A two-dimensional donor with Rashba and Dresselhaus couplings, in an in-plane Zeeman field

In effective atomic units, H = ½p² + ½σ_xp_y − 2.5σ_yp_x − 2σ_x − 1/r, with Pauli matrices σ. The Rashba and Dresselhaus constants are 1.5 and −1, with x along [110]. Enclose E, the lowest level with even parity under x → −x combined with σ_x, in the 2D continuum.

Bounds, including intermediate ones, are rounded outwards (lower ones down, upper ones up). Gaps and percentages come from the printed numbers.

Without the attraction, H₀ has the lowest band ½p² − √((½p_y − 2)² + (2.5p_x)²). At its minimum the spin makes an angle with the field whose cosine is 1/3, and the energy is E₀ = −2.5²/2 − 2²/12 = −83/24. Below, a label (m, spin) stands for its normalized projection on the mirror sector, so that m = 0 with ↑ has the spinor (|↑⟩ + |↓⟩)/√2.

Absorbing the coupling into a matrix gauge field costs at most (0.25 + 6.25)/2, so the diamagnetic inequality gives E ≥ −2 − 3.25 − 2 = −7.25. Giving 0.22p² to the attraction puts its lowest level in this sector, n = 1/2, at −2/0.44. Then the band of H₀ − 0.22p² starts at −2.5²/1.12 − 0.56·2²/12 ≥ −5.768. Together, E ≥ −10.314. From above, the trial function e^(−λr) with n, m, spin = 1/2, 0, ↑ has ⟨H⟩ = 0.5λ² − 2λ − 2, and λ = 2 gives E ≤ −4.

To prove E ≥ ε, show that H − ε has no negative eigenvalue. For a share t of the kinetic energy, write H − ε = [t(p² + λ²)/2 − 1/r] + W. The bracket is diagonal in the Sturmians, which are Coulomb functions with the common exponent λ and ⟨1/r⟩ = 1. Its entries are tλn − 1, with n = radial nodes + |m| + ½, so only the first few are negative. If W ≥ 0, then W ≥ WP(PWP)⁻¹PW for any projector P (Aronszajn), and with P on a few Sturmians that leaves a finite matrix. For one function φ, with w = ⟨s, Wφ⟩ on each Sturmian s, the determinant changes sign, so that one negative eigenvalue is lifted, if ⟨φ, Wφ⟩ + Σw²/(tλn − 1) < 0. Sturmians left out of a table have w = 0.

Take t = 0.32, λ = 4 and ε = −7.4. Then the band of H₀ − 0.16p² starts at −2.5²/1.36 − 0.68·2²/12 ≥ −4.82226. That is at least ε + tλ²/2 = −4.84, so W ≥ 0. For the single Sturmian φ with n, m, spin = 1/2, 0, ↑,
  Wφ = [1.36/r − 0.6 + ½σ_xp_y − 2.5σ_yp_x − 2σ_x]φ.
The table has each operator's element between s and φ at λ = 1. By scaling, w is their sum with the weights −0.6/4 = −0.15, 0.5, −2.5 and −2/4 = −0.5, plus 1.36 for s = φ.
s (n, m, spin) | overlap | σ_xp_y | σ_yp_x | σ_x | w | tλn − 1 | w²/(tλn − 1)
1/2, 0, ↑ | 1/2 | 0 | 0 | 1/2 | 1.035 | −0.36 | −2.976
3/2, 0, ↑ | −1/2 | 0 | 0 | −1/2 | 0.3250 | 0.92 | 0.1148
3/2, 1, ↑ | 0 | √2/4 | √2/4 | 0 | −0.7071 | 0.92 | 0.5435
3/2, 1, ↓ | 0 | √2/4 | −√2/4 | 0 | 1.061 | 0.92 | 1.224
The last column and ⟨φ, Wφ⟩ = 1.035 add up to −0.059 < 0. That lifts the bracket's only negative entry, so E ≥ −7.4.

A mixture φ = Σ c·s does better, at t = 0.24, λ = 4 and ε = −6.39. Then the band of H₀ − 0.12p² starts at −2.5²/1.52 − 0.76·2²/12 ≥ −4.36518. That covers ε + tλ²/2 = −4.47. With ⟨X⟩ for ⟨s, Xφ⟩ at λ = 4,
  w = ⟨s, Wφ⟩ = 3.04·n·c − 1.61⟨1⟩ + 0.5⟨σ_xp_y⟩ − 2.5⟨σ_yp_x⟩ − 2⟨σ_x⟩.
s (n, m, spin) | c | ⟨1⟩ | ⟨σ_xp_y⟩ | ⟨σ_yp_x⟩ | ⟨σ_x⟩ | w | tλn − 1 | w²/(tλn − 1)
1/2, 0, ↑ | 10 | 1.37500 | −0.353553 | 1.06066 | 1.37500 | 7.4078 | −0.52 | −105.53
3/2, 0, ↑ | −1 | −1.6250 | 0 | 0 | −1.6250 | 1.3063 | 0.44 | 3.8782
3/2, 1, ↑ | 1 | 0.37500 | 3.5355 | 3.5355 | −0.75000 | −1.6148 | 0.44 | 5.9263
3/2, 1, ↓ | −2 | −0.750000 | 3.53553 | −3.53553 | 0.375000 | 1.9441 | 0.44 | 8.5898
5/2, 0, ↑ | 0 | 0.25000 | 0.35355 | −1.0607 | 0.25000 | 1.9260 | 1.4 | 2.6496
5/2, 1, ↑ | 0 | −0.21651 | −0.61237 | −0.61237 | 0.43301 | 0.70730 | 1.4 | 0.357
5/2, 1, ↓ | 0 | 0.43301 | −0.61237 | 0.61237 | −0.21651 | −2.1012 | 1.4 | 3.1536
5/2, 2, ↑ | 0 | 0 | −1.7321 | −1.7321 | 0 | 3.4642 | 1.4 | 8.5719
5/2, 2, ↓ | 0 | 0 | 0.86603 | −0.86603 | 0 | 2.5981 | 1.4 | 4.8215
Here Σ cw = 67.27 and the last column sums to −67.58. Their total is negative, so E ≥ −6.39.

Now P takes all Sturmians with n ≤ N. The upper bound is Rayleigh–Ritz's in the same shells, with its own λ, and both are checked in interval arithmetic.
N | functions | λ | t | lower | upper | gap/binding | seconds, given λ
1/2 | 1 | 4 | 0.32 | −7.4 | −4.0 | 1.3 | 0.009
3/2 | 4 | 3.5 | 0.28 | −6.30 | −5.56 | 0.29 | 0.009
5/2 | 9 | 3.5 | 0.26 | −6.111 | −5.90 | 0.082 | 0.009
9/2 | 25 | 3.5 | 0.256 | −6.0205 | −6.0104 | 0.0039 | 0.01
13/2 | 49 | 3 | 0.297 | −6.01656 | −6.01610 | 1.8e-4 | 0.02
19/2 | 100 | 3 | 0.296 | −6.0163878 | −6.0163834 | 1.7e-6 | 0.03
27/2 | 196 | 3 | 0.29 | −6.0163861956 | −6.0163861882 | 2.9e-9 | 0.04
The binding energy obeys 2.5580528548 ≤ E₀ − E ≤ 2.5580528623, and relative gaps use its lower end. The earlier lower bounds fall short of the best upper one by 48% (diamagnetic inequality), 168% (shared kinetic energy), 54% (one-function projection) and 15% (mixture).

Perturbation theory from −2 adds −2 at first order, and −3.25 (|m| = 1) at second order. Its total, −7.25, is below the best lower bound by 48% of the binding energy.

Keeping only the lowest angular momenta, at N = 13/2 and the same λ, with t searched afresh:
max abs(m) | its weight in ψ at N = 27/2 (uncertified) | lower | upper
0 | 0.7117 | −7.5 | −3.9
1 | 0.2106 | −6.27 | −5.65
2 | 0.0648 | −6.095 | −5.936
3 | 0.0099 | −6.028 | −6.001
4 | 0.0025 | −6.0192 | −6.0130

The best Ritz function's moments (uncertified), with the first trial's in brackets, are ⟨1/r⟩ ≈ 4.75 (4.00), ⟨r⟩ ≈ 0.409 (0.500), ⟨σ_xp_y⟩ ≈ −0.251 (0), ⟨σ_yp_x⟩ ≈ 1.93 (0) and ⟨σ_x⟩ ≈ 0.581 (1.00).

Other levels, bounded the same way:
sector | level | lower | upper | level − E ≥ | ≤
odd mirror parity | 1 | −5.0458 | −5.0456 | 0.9705 | 0.9708

Varying the Zeeman field:
Zeeman field | E₀ | binding at least | at most
0 | −3.125 | 2.0345 | 2.0346
1 | −77/24 | 2.2975 | 2.2976
2 | −83/24 | 2.5580 | 2.5581
4 | −107/24 | 2.9341 | 2.9342
8 | −8.125 | 2.7159 | 2.7160
So the binding energy isn't monotonic in it.